Error bounds on the occupation of 15a′ in HOCu

HOCu lies in the yz plane, with z pointing from O to Cu and H on the +y side. It has O–H = 0.97 Å, O–Cu = 1.78 Å and ∠HOCu = 107°. Ĥ is the Coulomb Hamiltonian of 6 electrons (32 more are frozen) in 10 orbitals: 13a′² 5a″² 14a′² of Hartree–Fock (RHF) in def2-TZVP, and the span of their 7 most occupied MP2 natural virtuals. Its rounded integrals define a finite-basis problem, not the continuum one. Energies are in mEh, with totals counted from E(RHF) = −1714.385 Eh. The Fock levels are 13a′ −470 (58% on Cu), 5a″ −382 (90% on O), 14a′ −377 (67% on O), 15a′ 547, 16a′ 873, 6a″ 908, 17a′ 1188, 18a′ 1675, 7a″ 1800 and 19a′ 1915. Percentages are uncertified weights of orbitals on atoms and, below, of vectors in excitations i → a of the RHF determinant (only the largest are listed).

ψ is the lowest of 2528 ¹A′ states (in Cs), and A is the occupation of 15a′, the number of electrons in that orbital. Operators are projected on these states. Enclose ⟨A⟩ in ψ from the means E, a and standard deviations σ, Δ of Ĥ, A in trial states φ: the normalized Møller–Plesset wavefunctions through a given order. A sharp floor under the second level may be used. Bounds are rounded outwards. Widths are taken from the printed bounds; other table entries, intermediate steps and diagnostics use unrounded values.

As an exception, ratios quoted in the text come from the printed numbers. Bounds on sin θ are rounded up, and the worst-case cos θ down.

The one-electron matrix of A has the rounded eigenvalues 0 (×9), 1. Filling the unrounded ones from either end with 3 pairs gives A₋ = 0 ≤ A ≤ A₊ = 2. The determinant is an eigenstate of A, with Δ = 0, and its σ² = 455² is 11% 5a″ 14a′ → 15a′ 6a″, 9.6% 13a′ 5a″ → 16a′ 6a″ and 9.6% 5a″² → 6a″². The second ¹A′ level (78% 14a′ → 15a′), rounded down, is β = 527. A verified Cholesky factorization of Ĥ − β plus a rank-one term proves that only ψ lies below it (this step needs the whole matrix, and is not timed below).

Write ψ = φ cos θ + χ sin θ, with χ ⊥ φ. Any admixture of levels above β adds to the spread of φ's energy, so (Temple, Eckart) tan θ ≤ σ/(β − E), which for order 1 is 100.7/(527 + 73.4): at worst, sin θ = 0.1655 and cos θ = 0.9862. If B ⪰ 0 has mean b in φ, Cauchy–Schwarz gives ⟨B⟩ ≥ ⟨ψ|B|φ⟩²/b ≥ (b cos θ − Δ sin θ)²/b for a positive bracket (Weinhold). Here a = 0.013 and Δ = 0.1329. For B = A the bracket is 0.013×0.9862 − 0.1329×0.1655 = −0.009, which adds nothing to A₋. For B = 2 − A the bracket is 1.987×0.9862 − 0.1329×0.1655 = 1.938, so ⟨A⟩ ≤ 2 − 1.938²/1.987 < 0.12.

The same steps for each trial state, with the milliseconds taken to find it, give:
φ | dimension | ms | E | σ | a | Δ | sin θ ≤ | lower | upper
RHF | 1 | <0.1 | 0.0 | 455 | 0.000 | 0 | 0.654 | A₋ | 0.86
order 1 | 136 | 9 | −73.4 | 101 | 0.013 | 0.133 | 0.166 | A₋ | 0.12
order 2 | 1528 | 18 | −76.2 | 25.4 | 0.016 | 0.151 | 0.0422 | 0.005 | 0.033
order 3 | 2528 | 26 | −76.4 | 6.75 | 0.0169 | 0.156 | 0.0112 | 0.0136 | 0.0207
order 4 | 2528 | 34 | −76.4 | 2.03 | 0.0172 | 0.158 | 0.00336 | 0.0161 | 0.0184
order 6 | 2528 | 48 | −76.4 | 0.235 | 0.01739 | 0.159 | 0.000389 | 0.01726 | 0.01752
order 8 | 2528 | 66 | −76.4 | 0.0313 | 0.017404 | 0.159 | 5.20×10⁻⁵ | 0.017387 | 0.017421

The width at order 8 is 0.20% of 0.0174, the distance from RHF's 0 to the uncertified true 0.0174.

Diagonalization (uncertified) gives E₀ = −76.41 and ⟨A⟩ = 0.0174068, and locates the slack. For some of the trial states, the table compares the bound on sin θ that an exact E₀ would allow with the true value, and then shows what the error χ is made of and how much it changes ⟨A⟩:
φ | E − E₀ | Eckart's √((E − E₀)/(β − E₀)) | true sin θ | χ | cosine of χ and (A − a)φ | linear term, sin 2θ ⟨χ, Aφ⟩ | ⟨A⟩ − a
order 1 | 3.0 | 0.071 | 0.035 | 48% doubles | 0.38 | 0.0035 | 0.0045
order 2 | 0.20 | 0.019 | 0.0097 | 56% doubles | 0.46 | 0.0013 | 0.0014
order 3 | 0.017 | 0.0054 | 0.0031 | 64% doubles | 0.46 | 0.00045 | 0.00046
order 4 | 0.0019 | 0.0018 | 0.0011 | 70% doubles | 0.47 | 0.00016 | 0.00016
order 6 | 3.0×10⁻⁵ | 0.00023 | 0.00015 | 69% doubles | 0.40 | 1.9×10⁻⁵ | 1.9×10⁻⁵

At order 2, the bound on sin θ is 4.4 times the truth: it allows for an error only 603 above E₀, while the root-mean-square excitation is 2620.

With order 8's sin θ ≤ 5.20×10⁻⁵, other observables are bounded too:
observable | range | RHF | a | Δ | lower | upper
number of promoted electrons, the total occupation of the orbitals that RHF leaves empty | [0, 6] | 0 | 0.061480 | 0.349 | 0.061443 | 0.061516
electron repulsion, Σ1/r_ij over pairs of the 6 active electrons (in Eh) | [4.33, 12.27] | 7.345 | 7.20059 | 1.23 | 7.20046 | 7.20073